One proton and six neutrons in the 0f7/2 shell with a Gaussian force: bounds on the lowest I = 11/2, T = 5/2 level

One proton and six neutrons occupy one j = 7/2 orbit, a finite basis of 16 states, as in the simplest model of ⁴⁷Sc on a ⁴⁰Ca core. In MeV,
H = −2 n₀ − 1.64 n₁ − 1.22 n₂ − 0.93 n₃ − 0.75 n₄ − 0.72 n₅ − 0.65 n₆ − 1.33 n₇,
where n_J counts the pairs of angular momentum J = 0, …, 7 (isospin 1 for even J, 0 for odd). The pair energies come, scaled and rounded, from an attraction ∝ exp(−r²/μ²) that is the same in all partial waves, with μ = 1 in units of the oscillator length. Bound E, the lowest of the three levels with total spin I = 11/2 and isospin T = 5/2.

Bounds are rounded outwards (lower ones down, upper ones up), and the certificate's collected terms down. Gaps and percentages come from the printed numbers.

⟨H⟩ depends only on the mean n_J ≥ 0, so minimizing it under any conditions that every state obeys bounds E from below. There are 7·6/2 = 21 pairs, so E ≥ 21·(−2) = −42. Written as a sum over pairs, T² fixes Y = n₀ + n₂ + n₄ + n₆ at T(T + 1)/2 + 3·7·5/8 = 35/2. Likewise I² fixes X = 2 n₁ + 6 n₂ + 12 n₃ + 20 n₄ + 30 n₅ + 42 n₆ + 56 n₇ at I(I + 1) + 7·5·j(j + 1) = 143/4 + 2205/4 = 587. These sum rules give −27.09, at n₀ = 172/21, n₆ = 391/42 and n₇ = 7/2.

The square of the rank-k multipole operator (k = 2, …, 7) can't be negative. Recoupled into pairs, it is G_k = 7 + 2 Σ R_k(J) n_J ≥ 0, with R_k(J) = −8(−1)^J{7/2 7/2 J; 7/2 7/2 k} (a 6j symbol). The isovector one (k ≥ 1) is G′_k = 21 + 2 (Σ_(J even) − 3 Σ_(J odd)) R_k(J) n_J ≥ 0. The SO(5) quasi-spin Casimir gives n₀ = [(7 − v)(15 − v)/4 + t(t + 1) − 35/4]/8 at seniority v and reduced isospin t. State counting allows (v, t) = (3, 3/2) and (3, 1/2), with n₀ = 7/8 and 1/2, so 1/2 ≤ n₀ ≤ 7/8.

Of these 15 inequalities the minimum violates six. Each step imposes the violated one that raises the bound most. Only the closest runners-up are named, and bounds come from the unrounded minima.
1. Imposing n₀ ≤ 7/8 gives E ≥ −22.08, at n₀ = 7/8, n₂ ≈ 8.535, n₆ ≈ 8.090 and n₇ = 7/2. In its place, G₃ (which was −17) would give −22.69, G₇ (which was −9.4) would give −23.83 and G₅ (which was −12) would give −24.66.
2. G₄ = 7 + (1386 n₀ + 506 n₁ − 462 n₂ − 606 n₃ + 154 n₄ + 618 n₅ − 462 n₆ + 98 n₇)/693 is −1.84 there. Imposing G₄ ≥ 0 gives E ≥ −21.57, at n₀ = 7/8, n₂ = 349/48, n₄ = 91/44, n₆ ≈ 7.29 and n₇ = 7/2. In its place, G₇ (which was −2.8) would give −21.57, G₃ (which was −2.4) would give −21.63 and G′₁ (which was −5.5) would give −21.86.
3. G₇ = 7 − (12870 n₀ − 10010 n₁ + 6006 n₂ − 2730 n₃ + 910 n₄ − 210 n₅ + 30 n₆ − 2 n₇)/6435 is −1.86 there. Imposing G₇ ≥ 0 gives E ≥ −21.30, at n₀ = 7/8, n₁ ≈ 0.699, n₂ ≈ 6.51, n₄ ≈ 1.61, n₆ ≈ 8.51 and n₇ ≈ 2.80. In its place, G′₁ (which was −5.5) would give −21.41.
4. G₃ = 7 − (462 n₀ + 286 n₁ + 22 n₂ − 186 n₃ − 202 n₄ + 6 n₅ + 238 n₆ − 98 n₇)/231 is −2.4 there. Imposing G₃ ≥ 0 gives E ≥ −21.07, at n₀ = 7/8, n₁ ≈ 0.501, n₂ ≈ 5.97, n₄ ≈ 2.96, n₆ ≈ 7.69 and n₇ ≈ 3.00.
Now all 15 hold, and G₄ is no longer tight. For a certificate, subtract the conditions with rounded multipliers, collect terms, and give all 21 pairs the lowest coefficient:
H ≥ H − 0.23147 (7/8 − n₀) − 0.28332 G₇ − 0.094716 G₃ − 0.97297 (Y − 35/2) − 0.010985 (X − 587)
≥ 20.6263 − 1.9855 n₀ − 1.9855 n₁ − 1.9855 n₂ − 1.2583 n₃ − 1.9855 n₄ − 1.0564 n₅ − 1.9855 n₆ − 1.9855 n₇
≥ 20.6263 − 21·1.9855 ≥ −21.07.
Leaving out one group at a time, the linear program falls to −21.41 without the odd-rank G_k and to −21.35 without seniority, and can spare the G′_k or the even-rank G_k.

Trial states in this sector bound E from above. One of greatest G₂, with n_J ≈ 0.61, 0.46, 3.99, 0.47, 5.00, 0.74, 7.90, 1.83, gives E ≤ −19.13. The best I = 11/2, T = 5/2 vector in 9 determinants (10 ms), with n_J ≈ 0.67, 0.47, 3.90, 0.42, 5.06, 0.78, 7.87, 1.82, gives E ≤ −19.15. The best vector's excess of 1.92 MeV over −21.07 comes from the certificate's terms (multiplier times value in the unrounded state), led by 0.9291·0.782 for n₅ (37.8%), 0.28332·2.21 for G₇ (32.6%), 0.7272·0.425 for n₃ (16.1%), 0.094716·2.13 for G₃ (10.5%) and 0.23147·0.209 for (7/8 − n₀) (2.5%).

For O of the form a†a†a† (T1) or a†a†a (T2), the three-body terms of O†O + OO† ≥ 0 cancel, which leaves 37 matrix conditions on the n_J, of size ≤ 8. Step 4 violates 14, above all T2 at rank 9/2 and isospin 1/2. That one implies −33 n₀ + 119 n₁ − 37 n₂ + 166 n₃ − 2 n₄ + 57 n₅ + 25 n₆ − 59 n₇ ≥ 0, where step 4 has −181, and this cut alone gives −20.39. With all 37, a minimum (uncertified) has n_J ≈ 0.88, 0.61, 4.26, 0.36, 4.50, 0.24, 7.86, 2.29.
conditions | E ≥ | gap | time
sum rules | −27.09 | 1031% | <1 ms
linear program | −21.07 | 249% | 2 ms
+ T1 | −20.37 | 158% | 30 ms
+ T2 | −19.99 | 109% | 60 ms
Gaps to the upper bound are shares of the 0.77 MeV of binding below −18.38, the mean energy of all T = 5/2 states. So −19.99 ≤ E ≤ −19.15 MeV, with the lower bound from the T2 row, whose own certificate isn't printed.

For 7 nucleons and I = 11/2, each isospin has its own value of Y, and so its own two lower bounds and upper bound:
T | levels | linear program | + T1, T2 | E ≤
1/2 | 21 | −24.27 | −22.96 | −22.14
3/2 | 14 | −23.21 | −21.94 | −21.12
5/2 | 3 | −21.07 | −19.99 | −19.15
This proves that T = 1/2 lies lowest, by at least 0.20 MeV.